Spin-polarized electrons in the n = 1 Landau level at ν = 2/5 with Coulomb repulsion: bounds in the thermodynamic limit

Spin-polarized electrons are restricted to the n = 1 Landau level of the infinite plane, at filling ν = 2/5. In units of the magnetic length ℓ and e²/ℓ, the potential's Fourier transform is 2πf(q)/q with f = 1, the level's form factor is F(q) exp(−q²/4) with F = 1 − (1/2) q², and a uniform background cancels the q = 0 term. Bound e, the least energy per particle of a translation-invariant state.

Bounds are rounded outwards (lower ones down, upper ones up). Gaps come from the printed numbers.

A full level has the exchange energy −X, with X = ½∫ f F² exp(−q²/2) dq ≈ 0.47000 (rounded up), and uniform Hartree–Fock has e₀ = −νX ≈ −0.1880. Fourier components b_G of the local filling add Σ b_G² U(G)/(2ν), where U is the direct minus the exchange potential. These periodic states (the crystals are triangular), averaged over translations, bound e from above. Each shows its first shells with |b_G| > 0.002, with U at the unrounded G, and r collects the other shells and the rounding.
Stripes of wave number 1.25, G ≈ 1.25, 2.50, 3.75: e₀ + (5/4)·[2·0.303²·(−0.516) + 2·0.094²·(−0.408) + 2·0.062²·(−0.310) + r] ≤ −0.322, with r ≈ −0.003.
Electron crystal, G ≈ 1.70, 2.95, 3.41: e₀ + (5/4)·[6·0.193²·(−0.467) + 6·0.048²·(−0.385) + 6·0.018²·(−0.344) + r] ≤ −0.326, with r ≈ −0.0003.
Two-electron bubbles, G ≈ 1.20, 2.09, 2.41: e₀ + (5/4)·[6·0.177²·(−0.513) + 6·0.012²·(−0.426) + 6·0.042²·(−0.412) + r] ≤ −0.3322, with r ≈ −0.01427.
Three-electron bubbles, G ≈ 0.98, 1.70, 1.97: e₀ + (5/4)·[6·0.174²·(−0.443) + 6·0.019²·(−0.467) + 6·0.047²·(−0.436) + r] ≤ −0.314, with r ≈ −0.014.

The pair projector on relative angular momentum m has the Fourier transform 4π L_m(q²) exp(−q²/2), with Laguerre's L_m. A positive-definite interaction costs at least its Hartree energy less its self-energy, which for that projector is ν − (−1)^m per particle. Pairs with even m don't occur, so their energies can be changed freely, and the others can be lowered. So add any pair energies w_m with w_m ≤ 0 for odd m and P(q) = f F² + 2q Σ w_m L_m(q²) ≥ 0 for q ≥ 0. Then e ≥ −X − (3/5) Σ_even w_m + (7/5) Σ_odd w_m.
With w₀, …, w₄ = −0.0988, 0, −0.096, −0.0121, 0, Σ w_m L_m(x) = −0.2069 + 0.2283 x − 0.1323 x²/2! + 0.0121 x³/3!, at x = q². An exact root count shows P ≥ 0, with local minima of 0.00011 at q ≈ 1.49 and 0.0076 at q ≈ 3.03. So e ≥ −0.47 + (−3/5)·(−0.1948) + (7/5)·(−0.0121) ≥ −0.3701.

The table gives the best such bound, with w_m to six places, as more m are used, so its rows are separate certificates that can beat the more coarsely rounded working above. It also describes the dual optimum (uncertified): the rings where P = 0, which carry all its structure factor, and its pairs per particle in each channel, which would be 4/5 without correlations.
m ≤ | e ≥ | gap | first rings, q | pairs, m = 1, 3, … | time
0 | −0.4700 | 96% | – | – | 40 ms
2 | −0.4700 | 96% | – | – | 0.1 s
4 | −0.3700 | 26% | 1.49, 3.03 | 0.35, 0 | 0.3 s
6 | −0.3695 | 26% | 1.55, 3.10, 4.33 | 0.27, 0, 3.12 | 0.3 s
8 | −0.3695 | 26% | 1.55, 3.10, 4.30 | 0.27, 0, 3.12, 0.63 | 90 ms
12 | −0.3692 | 26% | 1.51, 2.86, 3.36 | 0.31, 0, 2.67, 0.72 | 0.3 s
20 | −0.3691 | 26% | 1.50, 2.84, 3.37 | 0.32, 0, 2.59, 0.81 | 0.5 s
32 | −0.3691 | 26% | 1.50, 2.79, 3.17 | 0.32, 0, 2.56, 0.84 | 1 s
So −0.3691 ≤ e ≤ −0.3322, with the lower bound from the row m ≤ 20, whose own certificate isn't printed. Gaps are shares of e₀ − (−0.3322) = 0.1442, and include the trial state's error.

Other fillings, with m ≤ 20:
ν | e ≥ | e ≤ | best state tried
1/6 | −0.2883 | −0.2745 | electron crystal
1/4 | −0.3307 | −0.3025 | electron crystal
1/3 | −0.3545 | −0.3164 | electron crystal
1/2 | −0.3896 | −0.3533 | two-electron bubbles